Is the CCSD density matrix that of any state? Maleimide (C₄H₃NO₂) with C1–O1 at 2.4 Å, (10e, 9o)

The model geometry is planar C2v, with these bond lengths in Å: C1–O1, C4–O2 1.20; C1–C2, C3–C4 1.49; C1–N, C4–N 1.38; C2–C3 1.33; C2–H1, C3–H2 1.07; N–H3 1.01. Angles: C4–N–C1 112°, O1–C1–N 126°, H1–C2–C1 122°. From there C1–O1 is set to 2.4 Å, the pieces moving rigidly. H is the Coulomb Hamiltonian of 10 electrons in the 9 natural orbitals of a ¹A′ CASSCF/6-31G solution, with 20 inner orbitals (20 a′) kept full. This finite model is defined by its integrals in double precision, and its lower bounds say nothing about the continuum.

Orbitals (Cs labels; main atomic weights):
1 (a″): π(C–N); N 2p 75%, C4 2p 13%
2 (a″): π(C3–C4, C4–O2); O2 2p 44%, C4 2p 26%, C3 2p 16%
3 (a″): π(C1–C2, C2–C3); C2 2p 42%, C3 2p 26%, O2 2p 18%
4 (a′): σ(C1–O1); O1 2p 54%, C1 2p 32%
5 (a″): π(C1–O1); O1 2p 56%, C1 2p 28%
6 (a″): π*(C1–O1); O1 2p 44%, C1 2p 34%
7 (a′): σ*(C1–O1); O1 2p 47%, C1 2p 34%
8 (a″): π*(C1–C2, C2–C3); C2 2p 40%, C3 2p 17%, C1 2p 17%
9 (a″): π*(C–C, C–O); C4 2p 42%, C3 2p 23%, O2 2p 17%

The determinant Φ with occupations |222220000⟩ lies at −356.7628 hartree. E is H's lowest singlet eigenvalue, in millihartree (mEh) from there, and −E will be called the correlation energy. Which positivity conditions do the CCSD moments break, and does that take the CCSD energy below E?

Energy bounds are rounded outwards (lower ones down, upper ones up), and the Hartree–Fock, MP2, CCSD and CCSD(T) energies towards E. The bounds' gaps, and the percentages that follow, come from the printed numbers.

⟨H⟩ is linear in the one- and two-electron density matrices (the moments), so its minimum under conditions that every state obeys is a lower bound, here certified in interval arithmetic. The minimizing moments are called the optimum. With annihilators a, occupations n = a†a and their total N, ⟨B†B⟩ ≥ 0 for any linear combination B of monomials aa (D), a†a† (Q) or a†a (G). For aaa (T1) or a†aa (T2), the three-electron terms cancel in ⟨B†B + BB†⟩ ≥ 0. The moments are spin-invariant, and obey the sum rules ⟨X(N − 10)⟩ = ⟨XS_z⟩ = 0 for X = 1 or a†a.

Full CI (2,744 ¹A′ functions) gives a state Ψ with the leading weights |222220000⟩ 0.388, |222202000⟩ 0.205, |222111100⟩ 0.134, |222020200⟩ 0.094, |222002200⟩ 0.077, |221211010⟩ 0.016. Ψ proves E ≤ −397.70 and is numerically exact, so a lower bound's gap to that is its own slack. MP2, CCSD (iterated from the CISD amplitudes) and CCSD(T) are floating-point values for the same H, on the restricted Hartree–Fock solution that Φ relaxes to. Its HOMO–LUMO gap is 0.41 hartree. In mEh from Φ, it lies at −216.34, MP2 at −265.93, CCSD at −379.79 and CCSD(T) at −401.03. Counted from Hartree–Fock, as is usual, the correlation energy would be only 181.36 mEh, and the shares of −E below would be 2.2 times as large.

The CCSD moments are symmetrized matrix elements between its left (Λ) and right states. They obey the sum rules and give its energy, but since the two states differ, squares need not be positive. Like the optima, they are uncertified. In this selection, n with no arrow counts both spins, and S is an orbital's spin.
rounded mean of | Ψ | CCSD | DQG+T1+T2 | DQG
n₁ | 1.993 | 1.996 | 1.988 | 1.973
n₂ | 1.938 | 1.939 | 1.932 | 1.917
n₃ | 1.909 | 1.906 | 1.901 | 1.891
n₄ | 1.466 | 1.604 | 1.478 | 1.552
n₅ | 1.215 | 1.603 | 1.245 | 1.219
n₆ | 0.792 | 0.373 | 0.746 | 0.705
n₇ | 0.535 | 0.440 | 0.552 | 0.569
n₈ | 0.091 | 0.085 | 0.095 | 0.105
n₉ | 0.060 | 0.055 | 0.063 | 0.068
a†₆↑a†₆↓a₅↓a₅↑ | −0.387 | −0.336 | −0.366 | −0.317
a†₇↑a†₇↓a₄↓a₄↑ | −0.350 | −0.238 | −0.341 | −0.335
a†₈↑a†₈↓a₃↓a₃↑ | −0.112 | −0.107 | −0.111 | −0.132
S₄·S₅ | −0.090 | −0.239 | −0.094 | −0.104
S₆·S₇ | −0.089 | −0.237 | −0.094 | −0.112

An eigenvalue is the least value of a condition's mean square over B with coefficients of norm 1. For the CCSD moments:
condition | eigenvalue | its operator B
D | −0.13 | 0.88 a₆↓a₆↑ + 0.28 a₅↓a₅↑ + 0.19 a₆↓a₅↑ − 0.19 a₆↑a₅↓ − 0.12 a₈↓a₆↑ + …
Q | −0.12 | 0.87 a†₅↑a†₅↓ + 0.30 a†₆↑a†₆↓ − 0.20 a†₅↑a†₆↓ + 0.20 a†₅↓a†₆↑ + 0.19 a†₇↑a†₇↓ + …
G | −0.24 | 0.49 a†₅↑a₆↑ + 0.49 a†₅↓a₆↓ − 0.37 a†₄↑a₇↑ − 0.37 a†₄↓a₇↓ + 0.22 n₆↑ + …
T1 | −0.27 | 0.70 a₆↓a₆↑a₄↑ + 0.37 a₇↑a₆↑a₅↓ − 0.26 a₇↑a₅↓a₅↑ + 0.25 a₆↓a₅↑a₄↑ − 0.22 a₇↑a₆↓a₆↑ + …
T2 | −0.46 | 0.42 a†₅↓a₆↓a₄↑ − 0.33 a†₆↓a₇↑a₅↓ + 0.27 n₆↓a₇↑ − 0.25 n₅↓a₇↑ + 0.24 a†₇↓a₆↓a₆↑ + …

CCSD violates D, for example on orbitals 5 [π(C1–O1)] and 6 [π*(C1–O1)]. Take B₁ = a₅↓a₅↑ and B₂ = a₆↓a₆↑.
rounded mean of | Ψ | CCSD
B₁†B₁ = n₅↑n₅↓ | 0.518 | 0.665
B₂†B₂ = n₆↑n₆↓ | 0.305 | 0.052
B₁†B₂ = a†₅↑a†₅↓a₆↓a₆↑ | −0.387 | −0.336
In the last column the cross term's size exceeds the Cauchy–Schwarz limit √(0.665×0.052) = 0.186. For B = B₁ + 2B₂, ⟨B†B⟩ = 0.665 + 4×0.052 − 4×0.336 = −0.471, against 0.190 in Ψ.

CCSD violates Q, for example on orbitals 4 [σ(C1–O1)], 5 [π(C1–O1)], 6 [π*(C1–O1)] and 7 [σ*(C1–O1)]. Take B₁ = a†₄↑a†₆↑ and B₂ = a†₅↑a†₇↑.
rounded mean of | Ψ | CCSD
B₁†B₁ = (1−n₄↑)(1−n₆↑) = 1 − n₄↑ − n₆↑ + n₄↑n₆↑ | 0.124 | 0.094
B₂†B₂ = (1−n₅↑)(1−n₇↑) = 1 − n₅↑ − n₇↑ + n₅↑n₇↑ | 0.250 | 0.076
B₁†B₂ = a₆↑a₄↑a†₅↑a†₇↑ = a†₅↑a†₇↑a₆↑a₄↑ | −0.108 | −0.171
In the last column the cross term's size exceeds the Cauchy–Schwarz limit √(0.094×0.076) = 0.085. For B = B₁ + B₂, ⟨B†B⟩ = 0.094 + 0.076 − 2×0.171 = −0.172, against 0.158 in Ψ.

CCSD violates G, for example on orbitals 6 [π*(C1–O1)] and 7 [σ*(C1–O1)]. Take B₁ = a†₆↑a₇↓ and B₂ = a†₇↑a₆↓.
rounded mean of | Ψ | CCSD
B₁†B₁ = (1−n₆↑)n₇↓ = n₇↓ − n₆↑n₇↓ | 0.112 | 0.017
B₂†B₂ = n₆↓(1−n₇↑) = n₆↓ − n₆↓n₇↑ | 0.241 | −0.016
B₁†B₂ = a†₇↓a₆↑a†₇↑a₆↓ = −a†₇↑a†₇↓a₆↓a₆↑ | −0.017 | −0.119
The last column's −0.016 for B₂ is already impossible, and the cross term makes it worse. For B = B₁ + B₂, ⟨B†B⟩ = 0.017 − 0.016 − 2×0.119 = −0.237, against 0.319 in Ψ.

CCSD violates T1, for example on orbitals 5 [π(C1–O1)], 6 [π*(C1–O1)] and 7 [σ*(C1–O1)]. Take B₁ = a₇↑a₆↓a₆↑ and B₂ = a₇↑a₅↓a₅↑ (braces are anticommutators).
rounded mean of | Ψ | CCSD
{B₁†, B₁} = n₆↑n₆↓n₇↑ + (1−n₆↑)(1−n₆↓)(1−n₇↑) = 1 − n₆↑ − n₆↓ − n₇↑ + n₆↑n₆↓ + n₆↑n₇↑ + n₆↓n₇↑ | 0.496 | 0.706
{B₂†, B₂} = n₅↑n₅↓n₇↑ + (1−n₅↑)(1−n₅↓)(1−n₇↑) | 0.320 | −0.022
{B₁†, B₂} = [n₇↑ + (1−n₇↑)]a†₆↑a†₆↓a₅↓a₅↑ = a†₆↑a†₆↓a₅↓a₅↑ | −0.387 | −0.336
The last column's −0.022 for B₂ is already impossible, and the cross term makes it worse. For B = B₁ + 2B₂, ⟨B†B + BB†⟩ = 0.706 − 4×0.022 − 4×0.336 = −0.726, against 0.228 in Ψ.

CCSD violates T2, for example on orbitals 5 [π(C1–O1)], 6 [π*(C1–O1)] and 7 [σ*(C1–O1)]. Take B₁ = a†₅↑a₇↑a₆↑ and B₂ = a†₆↓a₇↑a₅↓.
rounded mean of | Ψ | CCSD
{B₁†, B₁} = (1−n₅↑)n₆↑n₇↑ + n₅↑(1−n₆↑)(1−n₇↑) = n₅↑ − n₅↑n₆↑ − n₅↑n₇↑ + n₆↑n₇↑ | 0.515 | 0.671
{B₂†, B₂} = n₅↓(1−n₆↓)n₇↑ + (1−n₅↓)n₆↓(1−n₇↑) | 0.337 | −0.056
{B₁†, B₂} = [n₇↑ + (1−n₇↑)]a†₆↑a†₆↓a₅↓a₅↑ = a†₆↑a†₆↓a₅↓a₅↑ | −0.387 | −0.336
The last column's −0.056 for B₂ is already impossible, and the cross term makes it worse. For B = B₁ + 2B₂, ⟨B†B + BB†⟩ = 0.671 − 4×0.056 − 4×0.336 = −0.897, against 0.315 in Ψ.

The lower bounds L are:
conditions | L | gap over −E | seconds
DQ | −1875.05 | 371% | 0.8
DQG | −427.29 | 7.4% | 0.7
DQG+T1 | −409.39 | 2.9% | 1.8
DQG+T1+T2 | −401.38 | 0.93% | 20
Each comes with an identity ⟨H⟩ − L = a sum of squares, which holds for any moments that obey the sum rules. Split by condition, the certificates found give, in mEh:
certificate | moments | D | Q | G | T1 | T2 | rounding | ⟨H⟩ − L
DQ | Ψ | 146.15 | 1331.19 | – | – | – | 0.01 | 1477.35
DQ | CCSD | 155.51 | 1339.75 | – | – | – | 0.00 | 1495.26
DQG | Ψ | 3.68 | 5.69 | 20.20 | – | – | 0.02 | 29.59
DQG | CCSD | 4.57 | 12.60 | 30.33 | – | – | 0.00 | 47.50
DQG+T1 | Ψ | 0.14 | 1.00 | 4.72 | 5.80 | – | 0.03 | 11.69
DQG+T1 | CCSD | 0.75 | 2.51 | 13.73 | 12.60 | – | 0.01 | 29.60
DQG+T1+T2 | Ψ | 0.02 | 0.13 | 0.76 | 0.79 | 1.98 | 0.00 | 3.68
DQG+T1+T2 | CCSD | 0.11 | −2.26 | 6.06 | 2.17 | 15.51 | 0.00 | 21.59

CCSD is at least 17.91 mEh above E (about 4.5% of −E), although no state has its moments. CCSD(T) lies within the last pair of printed bounds, which do not say on which side of E it is. MP2 is at least 131.77 mEh above E (about 33% of −E).